Ground-state bootstrap of a Kerr oscillator with two-photon driving

A bosonic mode a has, with no cut-off on the number of quanta,
  H = a†²a² − 6a†a − 0.25(a†² + a²) + 0.25(a†³a + a†a³).
Bound its lowest eigenvalue E₀ on both sides.

Bounds, including derived ones, are rounded outwards (lower ones down, upper ones up). Widths and growth factors come from the printed numbers, and keep two significant digits.

Means are taken in a ground state, averaged over a → −a and complex conjugation, so they are real. The equation of motion is
  [a, H] = 0.75a†²a + 2a†a² + 0.25a³ − 0.5a† − 6a
For y(m, n) = ⟨a†ᵐaⁿ⟩, stationarity is the recursion
  0.25(m − 3n) y(m + 2, n) + 2(m − n) y(m + 1, n + 1) + 0.25(3m − n) y(m, n + 2) − 0.25n(3n − 5) y(m + 1, n − 1) + (m − n)(m + n − 7) y(m, n) + 0.25m(3m − 5) y(m − 1, n + 1) − 0.25n(n − 3)(n − 1) y(m, n − 2) + 0.25m(m − 3)(m − 1) y(m − 2, n) = 0
Some of its first cases, as ⟨[O, H]⟩ = 0, are
  O = a²: 0.5⟨a⁴⟩ + 4⟨a†a³⟩ + 1.5⟨a†²a²⟩ − 10⟨a²⟩ + 0.5⟨a†a⟩ − 0.5 = 0
  O = a†a³: 4⟨a†²a⁴⟩ + 2⟨a†³a³⟩ + 0.5⟨a⁴⟩ − 6⟨a†a³⟩ + 3⟨a†²a²⟩ = 0
  O = a⁴: ⟨a⁶⟩ + 8⟨a†a⁵⟩ + 3⟨a†²a⁴⟩ − 12⟨a⁴⟩ + 7⟨a†a³⟩ + 3⟨a²⟩ = 0
  O = a†a⁵: 0.5⟨a†a⁷⟩ + 8⟨a†²a⁶⟩ + 3.5⟨a†³a⁵⟩ + 0.5⟨a⁶⟩ − 4⟨a†a⁵⟩ + 12.5⟨a†²a⁴⟩ + 10⟨a†a³⟩ = 0
No operator lowers the ground energy, so ⟨O†[H, O]⟩ ≥ 0:
  O = a: −⟨a†a³⟩ − 2⟨a†²a²⟩ + 0.5⟨a²⟩ + 6⟨a†a⟩ ≥ 0
  O = a†: ⟨a†a³⟩ + 2⟨a†²a²⟩ + ⟨a²⟩ − 2⟨a†a⟩ − 6 ≥ 0
  O = a†a: −⟨a†a³⟩ + ⟨a²⟩ ≥ 0
  O = a²: −2⟨a†²a⁴⟩ − 4⟨a†³a³⟩ − 0.5⟨a†a³⟩ + 10⟨a†²a²⟩ + 0.5⟨a²⟩ ≥ 0
  O = a†²: 2⟨a†²a⁴⟩ + 4⟨a†³a³⟩ + 10.5⟨a†a³⟩ + 14⟨a†²a²⟩ + 9.5⟨a²⟩ − 16⟨a†a⟩ − 20 ≥ 0

For a short certificate, H equals −16.1 + v†Gv, where the positive pivots of G's Gaussian elimination show that it is a sum of squares:
  v = (a², a†a, a†², 1), G = [0.0289, −0.023, 0, 0.273; −0.023, 0.885, 0.273, −3.6147; 0, 0.273, 0.0861, −1.069; 0.273, −3.6147, −1.069, 15.9278], pivots ≈ 0.029, 0.87, 1.1×10⁻⁴, 0.019
So E₀ ≥ −16.1.

By themselves, squares O†O with O above degree 2 add nothing, since their leading terms can't cancel. They count in the rows that impose both ⟨O†O⟩ ≥ 0 and ⟨O†[H, O]⟩ ≥ 0. The table has the least and greatest ⟨H⟩ that the constraints allow, for all O up to a degree, from exactly checked semidefinite duals. The width between them is relative to 0.787, the best upper bound's gain over the best coherent state, whose energy is about −15.125.

constraints | free moments | lower | upper | width | seconds
squares only | 5 | −16.076 | none | — | 0.02
both, degree 2 | 6 | −16.076 | −5.565 | 13 | 0.04
both, degree 3 | 8 | −15.965 | −15.146 | 1.0 | 0.06
both, degree 4 | 10 | −15.9128 | −15.616 | 0.38 | 0.09
both, degree 5 | 12 | −15.911733899 | −15.873 | 0.049 | 0.1
both, degree 6 | 14 | −15.911733898 | −15.879 | 0.042 | 0.1
both, degree 7 | 16 | −15.911733898 | −15.911733897 | 1.3×10⁻⁹ | 0.4

A trial state with 70 oscillator states gives E₀ ≤ −15.911733897. With constraints left out at degree 6, and a looser tolerance that alone can cost up to 8×10⁻⁹, each bound's distance from the opposite end of the best interval, [−15.911733898, −15.911733897], grows by the factor in brackets:

restriction | lower | upper
O above degree 2 only annihilates | −15.948 (×3.6×10⁷) | −5.983 (×300)
O above degree 2 has at most one creation operator | −15.934 (×2.2×10⁷) | −14.809 (×34)
⟨O†[H, O]⟩ ≥ 0 only to degree 5, stationarity kept | −15.911733902 (×5.0) | −15.879 (×1.0)
⟨O†O⟩ only to degree 5 | −15.911733902 (×5.0) | −15.879 (×1.0)

With ⟨H⟩ at most the trial state's energy, the constraints bound other means, beside uncertified values.

mean of | certified at degree 6 | an optimum with squares only
a†a | [5.47924, 5.47925] | 5.52
a†²a² | [27.43923, 27.43924] | 27.50
a†² + a² | [−9.77875, −9.77874] | −10.17

The best coherent state, rounded to a = 2.3i, gives E₀ ≤ −15.102. On the Fock states |2⟩, |4⟩, |6⟩, |8⟩, |10⟩,
  H = [−10, 0.5√3, 0, 0, 0; 0.5√3, −12, 0.75√30, 0, 0; 0, 0.75√30, −6, 2.5√14, 0; 0, 0, 2.5√14, 8, 5.25√10; 0, 0, 0, 5.25√10, 30],
and the vector (−0.15, 1, −0.87, 0.46, −0.17) gives E₀ ≤ −15.69. The ratio ⟨a†²a²⟩/⟨a†a⟩² is in [0.9139, 0.9140], so the number distribution is narrower than Poisson's.